Two electrons in a prolate quantum dot

Two electrons in a trap with frequencies 3, 3 and 1 have the relative Hamiltonian H = p² + ¼[9(x² + y²) + z²] + λ/r on ℝ³, in oscillator units, with λ = 2. E₁ ≤ E₂ ≤ … are its singlet levels that are odd in z, with angular momentum 1 about that axis.

Bounds, including ρ, are rounded outwards (lower ones down, upper ones up). Gaps come from the printed numbers.

At λ = 0, the levels (i + ½) + 3(j + 1), with i odd and j = 1, 3, …, begin with 7.5 at (1, 1), 9.5 at (3, 1), 11.5 at (5, 1), 13.5 at (1, 3), 13.5 at (7, 1) and 15.5 at (3, 3). The tangent 2/r ≥ 3/2.25 − r²/2.25³ takes 0.3512 off each squared trap frequency, leaving modes 0.8055 and 2.9409. So E₁ ≥ 8.423 from 1.3333 + 1.5 × 0.8055 + 2 × 2.9409 and E₂ ≥ 10.034 from 1.3333 + 3.5 × 0.8055 + 2 × 2.9409.

Trial functions are rᵏ Y(l, m = 1) exp(−0.425r²), with θ the angle from the z axis and |l| ≤ k ≤ D. H sends rᵏ to [l(l + 1) − k(k + 1)]rᵏ⁻² + λrᵏ⁻¹ + (1.7k + 2.55)rᵏ + (1.5275 − 2 cos²θ)rᵏ⁺², and between l = 2, 4 and 6, cos²θ has diagonal 3/7, 37/77, 27/55 and couplings √(8/147) and √(280/4719).

Levels rise with λ, and if Eₙ₊₁ ≥ ρ, a state with mean η < ρ and variance σ² proves Eₙ ≥ η − σ²/(ρ − η). So start from E₆ ≥ 15.5, and raise λ while the Ritz value of E₅ (D = 28) stays under that.
λ | Ritz values just below η | η − σ²/(ρ − η) | from here on
2 | 8.56, 10.38, 12.27, 14.20 | 14.4549 − (2.8×10⁻⁶)/(15.5 − 14.4549) | E₅ ≥ 14.454
2 | 8.56, 10.38, 12.27 | 14.1974 − (9.7×10⁻⁵)/(14.454 − 14.1974) | E₄ ≥ 14.197

At λ = 2, take ρ = 14.197. On the lowest three Ritz vectors, each negative eigenvalue μ of H − ρ against (H − ρ)² gives one of Lehmann's lower bounds ρ + 1/μ, from E₃ down. E₁'s gap is relative to its Coulomb shift 1.06.
D | functions | E₃ | E₂ | E₁ | σ² for E₁ | gap | time
4 | 4 | [9.79, 16.18] | [8.30, 12.08] | ≤ 8.862 | 2.2 | – | 6 ms
6 | 9 | [10.49, 14.60] | [8.48, 10.94] | ≤ 8.627 | 0.67 | – | 7 ms
8 | 16 | [10.70, 13.19] | [8.61, 10.56] | [8.14, 8.58] | 0.17 | 42% | 10 ms
12 | 36 | [11.79, 12.38] | [10.341, 10.390] | [8.5595, 8.5607] | 0.0057 | 0.11% | 20 ms
16 | 64 | [12.223, 12.280] | [10.3792, 10.3808] | [8.560401, 8.560422] | 0.00011 | 0.0020% | 30 ms
24 | 144 | [12.273685, 12.273753] | [10.38051488, 10.38051555] | [8.560417978, 8.560417983] | 2.0×10⁻⁸ | 4.7×10⁻⁷% | 90 ms
For E₁ alone, ρ = 10.034 would have served too. E₁'s trial state has weights 0.6969, 0.2465, 0.0483, 0.0073, 0.0009, 0.0001 in l = 2, 4, 6, 8, 10, 12, and under 0.0001 in each other l.